XY network of six spins with a mode that stretches one bond and shortens another

With Pauli matrices X, Y, Z, and no cut-off on the quanta, whose energy is the unit,
H = h + a†a + gV(a + a†), g = 0.3,
h = 0.5(X₁X₂ + Y₁Y₂ + X₁X₄ + Y₁Y₄ + X₂X₃ + Y₂Y₃ + X₂X₄ + Y₂Y₄ + X₂X₅ + Y₂Y₅ + X₃X₄ + Y₃Y₄ + X₃X₆ + Y₃Y₆ + X₄X₅ + Y₄Y₅ + X₅X₆ + Y₅Y₆),
V = −X₂X₃ − Y₂Y₃ + X₄X₅ + Y₄Y₅.
Enclose the lowest energy E.

Bounds are rounded outwards (lower ones down, upper ones up). Gaps come from the printed numbers.

h has the lowest level −4.57226. With |A|² = A†A, dropping |a + gV|² leaves h − 0.09V² ≥ −4.824, where
V² = 4 − 2(Z₂Z₃ + Z₄Z₅) − 2(X₂X₃X₄X₅ + X₂X₃Y₄Y₅ + Y₂Y₃X₄X₅ + Y₂Y₃Y₄Y₅).
The bound ignores the commutators
C = [h, V] = −i(X₁Z₂Y₃ − Y₁Z₂X₃ − X₁Z₄Y₅ + Y₁Z₄X₅ − X₂Z₃Y₄ + Y₂Z₃X₄ − Z₂X₃Y₄ + Z₂Y₃X₄ − Z₂X₃Y₅ + Z₂Y₃X₅ − X₂Z₃Y₆ + Y₂Z₃X₆ − X₂Y₄Z₅ − X₂Z₄Y₅ + Y₂X₄Z₅ + Y₂Z₄X₅ − X₃Z₄Y₅ + Y₃Z₄X₅ + X₄Z₅Y₆ − Y₄Z₅X₆),
D = [V, C] = −2(X₁X₂ + Y₁Y₂ + X₁X₄ + Y₁Y₄ + X₃X₆ + Y₃Y₆ + X₅X₆ + Y₅Y₆) − 4(X₂X₄ + Y₂Y₄ + X₂X₅ + Y₂Y₅ + X₃X₄ + Y₃Y₄) − 4(X₂Z₃Z₄X₅ + Y₂Z₃Z₄Y₅ + Z₂X₃X₄Z₅ + Z₂X₃Z₄X₅ + Z₂Y₃Y₄Z₅ + Z₂Y₃Z₄Y₅),
C†C = 20 + 2(X₁X₂ + Y₁Y₂ + X₁X₃ + Y₁Y₃ − Z₁Z₃ + X₁X₄ + Y₁Y₄ + X₁X₅ + Y₁Y₅ − Z₁Z₅ − Z₂Z₅ + X₂X₆ + Y₂Y₆ − Z₂Z₆ − Z₃Z₄ + X₄X₆ + Y₄Y₆ − Z₄Z₆) + 4(X₂X₃ + Y₂Y₃ + X₄X₅ + Y₄Y₅) + 2(X₁X₂X₃X₄ + X₁Y₂X₃Y₄ + X₁Z₂X₃Z₄ + Y₁X₂Y₃X₄ + Y₁Y₂Y₃Y₄ + Y₁Z₂Y₃Z₄ + X₁X₂X₃X₆ + X₁Y₂X₃Y₆ + Y₁X₂Y₃X₆ + Y₁Y₂Y₃Y₆ + X₁X₂X₄X₅ + X₁Y₂Y₄X₅ + X₁Z₂Z₄X₅ + Y₁X₂X₄Y₅ + Y₁Y₂Y₄Y₅ + Y₁Z₂Z₄Y₅ + X₁X₄X₅X₆ + X₁Y₄X₅Y₆ + Y₁X₄Y₅X₆ + Y₁Y₄Y₅Y₆ − X₂X₃X₄X₅ − X₂Y₃Y₄X₅ − X₂Z₃X₄Z₅ − Y₂X₃X₄Y₅ − Y₂Y₃Y₄Y₅ − Y₂Z₃Y₄Z₅ − Z₂X₃Z₄X₅ − Z₂Y₃Z₄Y₅ + X₂X₃X₄X₆ + X₂Y₃Y₄X₆ + Y₂X₃X₄Y₆ + Y₂Y₃Y₄Y₆ + X₂X₃X₅X₆ + X₂Y₃Y₅X₆ + X₂Z₃Z₅X₆ + Y₂X₃X₅Y₆ + Y₂Y₃Y₅Y₆ + Y₂Z₃Z₅Y₆ + Z₂X₃Z₅X₆ + Z₂Y₃Z₅Y₆ + X₂X₄X₅X₆ + X₂Y₄X₅Y₆ + Y₂X₄Y₅X₆ + Y₂Y₄Y₅Y₆ + X₃X₄X₅X₆ + X₃Y₄X₅Y₆ + Y₃X₄Y₅X₆ + Y₃Y₄Y₅Y₆ + Z₃X₄Z₅X₆ + Z₃Y₄Z₅Y₆ + Z₃Z₄X₅X₆ + Z₃Z₄Y₅Y₆) + 4(X₂X₃Z₄Z₅ + Y₂Y₃Z₄Z₅ + Z₂Z₃X₄X₅ + Z₂Z₃Y₄Y₅) − 8Z₂Z₃Z₄Z₅ + 2(X₁X₂Z₃Z₄Y₅Y₆ − X₁Y₂Z₃Z₄Y₅X₆ + X₁Z₂Y₃X₄Z₅Y₆ − X₁Z₂Y₃Y₄Z₅X₆ − Y₁X₂Z₃Z₄X₅Y₆ + Y₁Y₂Z₃Z₄X₅X₆ − Y₁Z₂X₃X₄Z₅Y₆ + Y₁Z₂X₃Y₄Z₅X₆).

Eigenstates have ⟨[H, Va]⟩ = ⟨(C − V)a − gV²⟩ = 0. Adding cg times this and its adjoint turns the square into |a + g(1 − c)V − gcC|², and leaves h − g²[(1 + c²)V² − c(1 − c)D + c²C†C]. Its lowest level, a lower bound on E for any c, is at least −4.726 at c = 0.1, −4.702 at 0.15, −4.696 at 0.2, −4.707 at 0.25 and −4.736 at 0.3 (near the best of eleven values tried, 20 ms in all). For c = 0.2 the operator is
h − 0.0936V² + 0.0144D − 0.0036C†C.

The adiabatic bound works with the coordinate q = (a + a†)/2 instead. The zero-point energy of an oscillator of frequency κ gives a†a ≥ (1 − κ²)q² − (1 − κ)/2, and what is left can be minimized at each q. The lowest level of h + 0.6qV is concave in q, so it lies above its chords, and its slope is at most 2.4 in size. At q = 0, ±0.2, …, ±1.4 it is at least −4.573, −4.586, −4.626, −4.694, −4.792, −4.923, −5.089, −5.293. With κ = 0.65 the worst piece is −4.573 − 0.065q + 0.5775q² − 0.175, at q ≈ 0.056, so E ≥ −4.750. A finer and wider grid gives −4.698 at κ = 0.75, and a coherent state at q = 0 gives E ≤ −4.572.

Ritz gives −4.6322 with 1 quantum, −4.6394 with 2 and −4.640594 with 4. From below, E ≥ x if every 64×64 pivot Fₙ = h + n − x − (n + 1)g²VFₙ₊₁⁻¹V is positive, where a completed square shows Fₙ ≥ n/2 for large n. With that and Ritz at 18 quanta, E is in [−4.6406144, −4.6406143] (0.1 s). Relative to the shift from h's level (≈ 0.0684) the gaps are 268% (square), 81% (commutator) and 84% (adiabatic).

uncertified means | h | V² | D | C†C
lowest level at c = 0 | −4.53 | 3.22 | 14.77 | 19.75
at c = 0.2 | −4.55 | 3.06 | 14.57 | 20.21
Ritz state, with ⟨a†a⟩ ≈ 0.030 | −4.51 | 2.80 | 14.16 | 21.72

As g varies, with the lower bounds on the left:
g | square | commutator (c) | adiabatic (κ) | E | coherent state
0.075 | −4.587 | −4.579 (0.2) | −4.580 (0.985) | [−4.576, −4.575] | −4.572
0.15 | −4.630 | −4.600 (0.2) | −4.603 (0.94) | [−4.588, −4.587] | −4.572
0.225 | −4.706 | −4.637 (0.2) | −4.633 (0.88) | [−4.609, −4.608] | −4.572
0.3 | −4.824 | −4.696 (0.2) | −4.698 (0.75) | [−4.641, −4.640] | −4.572
0.45 | −5.290 | −4.992 (0.2) | −4.900 (0.35) | [−4.793, −4.792] | −4.572
0.6 | −6.630 | −6.458 (0.1) | −6.721 (0.05) | [−6.266, −6.265] | −6.231